A lower bound from overlapping impurity models for a C₁₄H₁₄ hydrocarbon with one hexagon in the Hubbard model

The molecule is C₁₄H₁₄, with the SMILES C=CC=CC=C1C=CC(=C)C=C1C=C. Its 14 carbons, numbered in that order, have one π orbital each, and the 14 bonds are 1–2–…–10, 11–12–13–14, 6–12 and 9–11. The Hamiltonian is H = −t Σ hᵢⱼ + U Σ nᵢ↑nᵢ↓, where hᵢⱼ = Σσ (c†ᵢσ cⱼσ + h.c.) hops along a bond. Here t = 1 and U = 2, so energies are in units of t.

We bound E₀, the lowest energy of this finite lattice model with 14 π electrons, by writing H as small impurity models plus free electrons.

Bounds are rounded outwards (lower ones down, upper ones up). Gaps and their percentages come from the printed numbers.

The Hückel levels are ±2.297, ±1.786, ±1.550, ±1.350, ±0.909, ±0.666 and ±0.192, so 14 free electrons close a shell below a gap of 0.384. The best determinant found, which breaks spin symmetry with |n↑ − n↓| up to 0.71, gives −10.740 and a matrix-product state of bond dimension 320 gives E₀ ≤ −11.676. The difference, 0.936, serves as the correlation energy.

Let P be the spin-summed density matrix of free electrons at a temperature τ. For τ = 0.5, the best of seven tried for single atoms, the chemical potential is 0.00 and the occupations, each rounded from its full value, are 1.98, 1.95, 1.91, 1.87, 1.72, 1.58, 1.19, 0.81, 0.42, 0.28, 0.13, 0.09, 0.05 and 0.02. In P, atom i is tied to just one other orbital, its bath fᵢ ∝ Σ Pᵢⱼcⱼ over j ≠ i. Since 2n↑n↓ = (n − 1)² + (n − 1), we take from H, for each atom, the two-orbital piece (nᵢ − 1)² − vΣσ(c†ᵢσfᵢσ + h.c.), with fᵢ normalized. What remains has no interaction, and the lowest energies of all the parts add up to a lower bound, although the fᵢ overlap. A piece's lowest energy is 0.5 − √(0.25 + 4v²). Below, fᵢ is row i of 100P, rounded and without its smallest entries; v is tuned; and the slack is the piece's mean in the trial state less its bound.

atom | fᵢ ∝ | v | energy ≥ | slack
1 | 65c₂ − 11c₄ | 0.37 | −0.3931 | 0.071
2 | 65c₁ + 54c₃ − 9c₅ | 0.63 | −0.8556 | 0.051
3 | 56c₄ + 54c₂ − 8c₆ | 0.45 | −0.5296 | 0.117
4 | 57c₅ + 56c₃ − 11c₁ − 8c₇ − 7c₁₂ + 3c₉ | 0.5 | −0.6181 | 0.066
5 | 57c₄ + 50c₆ − 9c₂ − 7c₈ − 7c₁₃ − 6c₁₁ + 4c₁₀ | 0.45 | −0.5296 | 0.109
6 | 51c₇ + 50c₅ + 45c₁₂ − 12c₉ − 8c₃ − 8c₁₄ | 0.49 | −0.6002 | 0.090
7 | 60c₈ + 51c₆ − 15c₁₁ − 8c₄ − 8c₁₀ − 5c₁₃ | 0.53 | −0.6721 | 0.058
8 | 60c₇ + 48c₉ − 14c₁₂ − 7c₅ + 4c₁₄ | 0.44 | −0.5122 | 0.076
9 | 57c₁₀ + 50c₁₁ + 48c₈ − 12c₆ − 5c₁₃ + 3c₄ | 0.74 | −1.0622 | 0.063
10 | 57c₉ − 8c₇ − 7c₁₂ + 4c₅ | 0.29 | −0.2658 | 0.107
11 | 53c₁₂ + 50c₉ − 15c₇ − 11c₁₄ − 6c₅ | 0.45 | −0.5296 | 0.086
12 | 53c₁₁ + 48c₁₃ + 45c₆ − 14c₈ − 7c₄ − 7c₁₀ | 0.54 | −0.6902 | 0.081
13 | 67c₁₄ + 48c₁₂ − 7c₅ − 5c₇ − 5c₉ | 0.59 | −0.7816 | 0.047
14 | 67c₁₃ − 11c₁₁ − 8c₆ + 4c₈ | 0.34 | −0.3441 | 0.040

The 14 pieces add up to at least −8.384. H's one-body matrix less theirs has eigenvalues e = ±1.0814, ±0.5892, ±0.3515, ±0.2454, ±0.0248, ±0.0018 and ±0.0010, and the remainder is Σ e(n − 1) over those orbitals. With 14 electrons Σ e(n − 1) is at least −4.591, so E₀ ≥ −4.591 − 8.384 = −12.975. The 14 pieces' slacks add up to 1.062, which is 82% of the 1.299 between this and the upper bound. The pieces take so much hopping that the gap at the Fermi level shrinks from 0.384 to almost nothing in the remainder.

With P unrounded, τ sets how far the baths reach. A piece can also be a bond with its baths (orthogonalized to it and each other), any one-body terms and tuned shares of U. Each bound is found and verified in about 0.2 s for atoms and 1.1 s for bonds, and gaps are shares of the correlation energy.

τ | neighbours' share of Σ Pᵢⱼ², i ≠ j | E₀ ≥ from 14 atoms | gap | E₀ ≥ from 14 bonds | gap
0.1 | 87% | −13.565 | 202% | −12.335 | 70%
0.2 | 91% | −13.222 | 165% | −12.322 | 69%
0.3 | 93% | −13.047 | 146% | −12.259 | 62%
0.5 | 97% | −12.971 | 138% | −12.138 | 49%
0.7 | 98% | −13.056 | 147% | −12.098 | 45%
1 | 99% | −13.224 | 165% | −12.134 | 49%
2 | 99.9% | −13.469 | 192% | −12.258 | 62%

Without baths, the bounds and gaps are −17.503 (623%) for atoms, −15.463 (405%) for bonds, −13.483 (193%) for triples and −12.470 (85%) for connected sets of four. At best, −12.098 ≤ E₀ ≤ −11.676. At other U, the best of those temperatures give:

U | best determinant | E₀ ≤ | τ | E₀ ≥ from atoms | gap | τ | E₀ ≥ from bonds | gap
0.5 | −15.752 | −15.826 | 0.1 | −16.083 | 347% | 0.1 | −15.904 | 105%
1 | −14.002 | −14.298 | 0.3 | −14.922 | 211% | 0.1 | −14.518 | 74%
4 | −6.502 | −8.002 | 1 | −10.000 | 133% | 1 | −8.592 | 39%
8 | −3.434 | −4.565 | 2 | −6.375 | 160% | 2 | −5.040 | 42%